Weighted clusters for the spin-1/2 ring-exchange model on a partly bond-decorated kisrhombille lattice, J = (1, 1, 0.5, 0.4), K = 1

Spins 1/2 sit on the infinite kisrhombille lattice with an extra site on each bond of one kind. Its 2D cell has twelve sites (A, B1, B2, C1 to C3, D1 to D6), and D6(1,0) is D6 shifted by (1,0) cells. Each cell's 24 bonds form four symmetry classes:
class 1, J₁ = 1: B1–D1, B1–D2, B1–D4, B2–D3, B2–D5, B2–D6(1,0) (making three-arm stars)
class 2, J₂ = 1: A–D1(0,−1), A–D2(1,−1), A–D3(0,−1), A–D4, A–D5, A–D6 (making six-arm stars)
class 3, J₃ = 0.5: B1–C1, B1–C2, B1–C3(−1,1), B2–C1(1,0), B2–C2, B2–C3 (original bonds, making a connected net)
class 4, J₄ = 0.4: A–C1, A–C1(1,−1), A–C2, A–C2(0,−1), A–C3, A–C3(−1,0) (original bonds, making a connected net)
H = Σ J Sᵢ·Sⱼ + K Σ R counts each bond once, with K = 1 and ħ = 1. Each cell has a term R on the rings A–C1–B1–C2, A–C1–B2(−1,0)–C3(−1,0), A–C1(1,−1)–B1(1,−1)–C3, A–C1(1,−1)–B2(0,−1)–C2(0,−1), A–C2(0,−1)–B1(0,−1)–C3(−1,0) and A–C2–B2–C3. It is the cyclic permutation of the four spins plus its inverse. Bound the ground-state energy per site, e.

Bounds are rounded outwards (lower ones down, upper ones up). Unless stated otherwise, gaps and percentages come from the printed numbers.

Let c₁, c₂, c₃, c₄ be the means of ⟨S·S⟩ over each class and r that of ⟨R⟩ over the rings. Then e = 0.5 c₁ + 0.5 c₂ + 0.25 c₃ + 0.2 c₄ + 0.5 r. One bond has S·S = −3/4, 1/4 at total spin 0, 1, with levels −0.75, 0.25 in classes 1 and 2; −0.375, 0.125 in class 3; −0.3, 0.1 in class 4. R lies between −2 and 2. Term by term, e ≥ −0.75 − (1/2) × 0.375 − (1/2) × 0.3 − (1/2) × 2 = −2.0875.

Any state bounds e from above. These repeat a unit along the given cell vectors, perhaps with commuting or disjoint gates on top, so that interval arithmetic can evaluate them on the infinite lattice.
optimized unit | repeated by | e ≤
twelve unentangled spins | (1,0) (0,1) | −0.3625 + 10⁻⁶
one 12-site cluster | (1,0) (0,1) | −0.5320
one 11-site, one 10-site and three 1-site clusters joined by five 4-site gates | (1,0) (1,−2) | −0.6062

For Anderson's cluster bound, spread one cell's total couplings, 6 for c₁, 6 for c₂, 3 for c₃, 2.4 for c₄ and 6 for r, over the matching terms in a cluster, to make an operator W. Averaged over its symmetry copies, ⟨W⟩ = 12e in the ground state, so e ≥ λ/12 for its lowest eigenvalue λ. The weights can be tuned, and other terms added with weights that cancel over equivalent places, since neither changes that average. These are six of 50 clusters tried with tuned weights, each the best trade-off of bound and simplicity in its size range, except V, picked as a weaker contrast:
I, a square with three of its 15 neighbours: A, C1, B1, D4, C2, B2(−1,0), C3(−1,0)
II, B1 with five of its six neighbours and three further sites: B1, C1, C2, C3(−1,1), D2, D4, A, A(−1,1), A(0,1)
III, a class-3 bond with seven of its eight neighbours and two further sites: B1, C1, B2(−1,0), D2, D4, A, A(−1,1), C2, C3(−1,1), C2(−1,0), C3(−1,0)
IV, C1 with its four neighbours and eight further sites: C1, B1, B2(−1,0), A, A(−1,1), D2, D4, D6, D3(−1,0), C2, C2(−1,0), C3(−1,0), C3(−1,1)
V, B1 with its six neighbours and six further sites: B1, C1, C2, C3(−1,1), D1, D2, D4, A, A(0,1), A(−1,1), B2, B2(−1,0), B2(−1,1)
VI, C1 with its four neighbours and ten further sites: C1, B1, B2(−1,0), A, A(−1,1), C2, C2(−1,0), C3(−1,0), C3(−1,1), A(−1,0), A(0,1), D2, D4, D6, D3(−1,0)

The table has certified lower bounds on e, with the number of free weights in brackets. The gap is from a row's best bound to the best trial state's energy, relative to 0.7312, that state's depth below the infinite-temperature energy 0.125.
cluster | sites | bonds by class | equal weights | tuned weights | added pair terms | added four-site terms | gap | seconds
I | 7 | 1+1+4+3 | −1.2590 | −1.2336 (6) | −1.1853 (10) | −1.1689 (36) | 77% | 0.2
II | 9 | 2+2+3+6 | −1.1292 | −1.1027 (4) | −1.0762 (10) | −1.0707 (93) | 64% | 0.6
III | 11 | 2+2+6+6 | −1.0311 | −1.0049 (6) | −0.9862 (13) | −0.9615 (121) | 49% | 7
IV | 13 | 4+4+6+6 | −0.9516 | −0.9512 (2) | −0.9366 (4) | not run | 45% | 0.8
V | 13 | 3+3+6+6 | −1.0681 | −1.0662 (1) | −1.0628 (2) | −1.0398 (5) | 59% | 2
VI | 15 | 4+4+6+10 | −0.9529 | −0.9093 (4) | −0.8976 (10) | not run | 40% | 13
On VI, tuned weights close 13% of the gap from −0.9529 and added pair terms 3.4%. The 11 sites of III beat the 13 of V by 0.0783.

Number the sites of VI from 1 to 15. Each row's terms share its weight evenly.
for | terms | equal weight | mean in a ground state of that W | tuned weight
c₁ | 2–12, 2–13, 3–14, 3–15 | 6 | −0.171 | 6
c₂ | 4–13, 4–14, 5–12, 5–15 | 6 | −0.367 | 6
c₃ | 1–2, 1–3 | 1 | −0.169 | 0.8
c₃ | 2–6, 2–9, 3–7, 3–8 | 2 | −0.216 | 2.2
c₄ | 1–4, 1–5 | 0.48 | −0.068 | 0.7
c₄ | 4–6, 4–8, 5–7, 5–9 | 0.96 | −0.117 | 0.4
c₄ | 6–11, 7–10, 8–10, 9–11 | 0.96 | −0.189 | 1.3
r | 4–1–2–6, 4–1–3–8, 5–1–2–9, 5–1–3–7 | 4 | −0.972 | 5.2
r | 10–7–3–8, 11–6–2–9 | 2 | −1.696 | 0.8
Equal weights let r be −1.696 on 10–7–3–8 but −0.972 on the equivalent 4–1–2–6. Tuning gives these two terms the weights 0.40 and 1.3, and both means become −1.128 in a mixture of the tuned W's lowest states. For total Sᶻ = 1/2, 3/2, 5/2, 7/2, 9/2, W's lowest levels are −10.9122, −10.9122, −10.8494, −10.1023, −8.0731, and no other sector goes below the least of them. With these rounded weights, interval Cholesky factorization proves W ≥ −10.9123, so e ≥ −0.9094. The table's −0.9093 comes from a separate certificate, with the weights tuned to seven decimals.

That optimum still tells apart operators that the lattice makes equivalent. Added terms equalize the sets (a) and (b) in turn, each the best of up to four tried, using two of the six further free weights.
set | added terms | mean just before its turn | weight
(a) | S·S on 1–10, 1–11 | −0.095 | −1.6
(a) | S·S on 4–7, 4–9, 5–6, 5–8 | −0.013 | 1.6
(b) | S·S on 2–4, 2–5, 3–4, 3–5 | 0.063 | 1.2
(b) | S·S on 2–11, 3–10 | −0.015 | −1.2
The nine earlier weights are now 6, 6, 1.1, 1.9, 0.8, 1, 0.6, 5.1, 0.9. With this rounding, W ≥ −10.7853, so e ≥ −0.8988, a gain of 0.0106. With unrounded weights, the two steps bring 58% and 42% of the gain. The table's −0.8976 comes from a separate certificate, with all ten free weights tuned to seven decimals.

The best lower bound is the table's entry for VI with added pair terms, whose certificate isn't printed. So −0.8976 ≤ e ≤ −0.6062, which is 0.2437 to 0.5351 below the unentangled state's −0.3625.
uncertified mean | optimum of cluster VI | best trial state | difference × coefficient in e
c₁ | −0.2219 | −0.1819 | 0.0200
c₂ | −0.2971 | −0.2140 | 0.0416
c₃ | −0.1794 | −0.2120 | −0.0082
c₄ | −0.1262 | −0.0508 | 0.0151
r | −1.1359 | −0.6903 | 0.2228
The last column adds up to 0.2913, which differs from cluster VI's gap of 0.2914 owing to rounding.

Retuning cluster IV, without added terms, at other values of K gives these bounds, beside some of its uncertified means:
K | e ≥ | r
0.25 | −0.5722 | −0.57
0.5 | −0.6636 | −0.87
0.75 | −0.7992 | −1.19
1.25 | −1.1078 | −1.26
1.5 | −1.2671 | −1.28
2 | −1.5913 | −1.31
Used as a trial state at another K, the original ground state has energy e + (0.5 r)(K − 1), which can't be below that row's bound. Since e ≤ −0.6062, K = 2 gives r ≥ (−1.5913 + 0.6062)/0.5 ≥ −1.971 and K = 0.25 gives r ≤ (−0.5722 + 0.6062)/(−0.375) ≤ −0.090.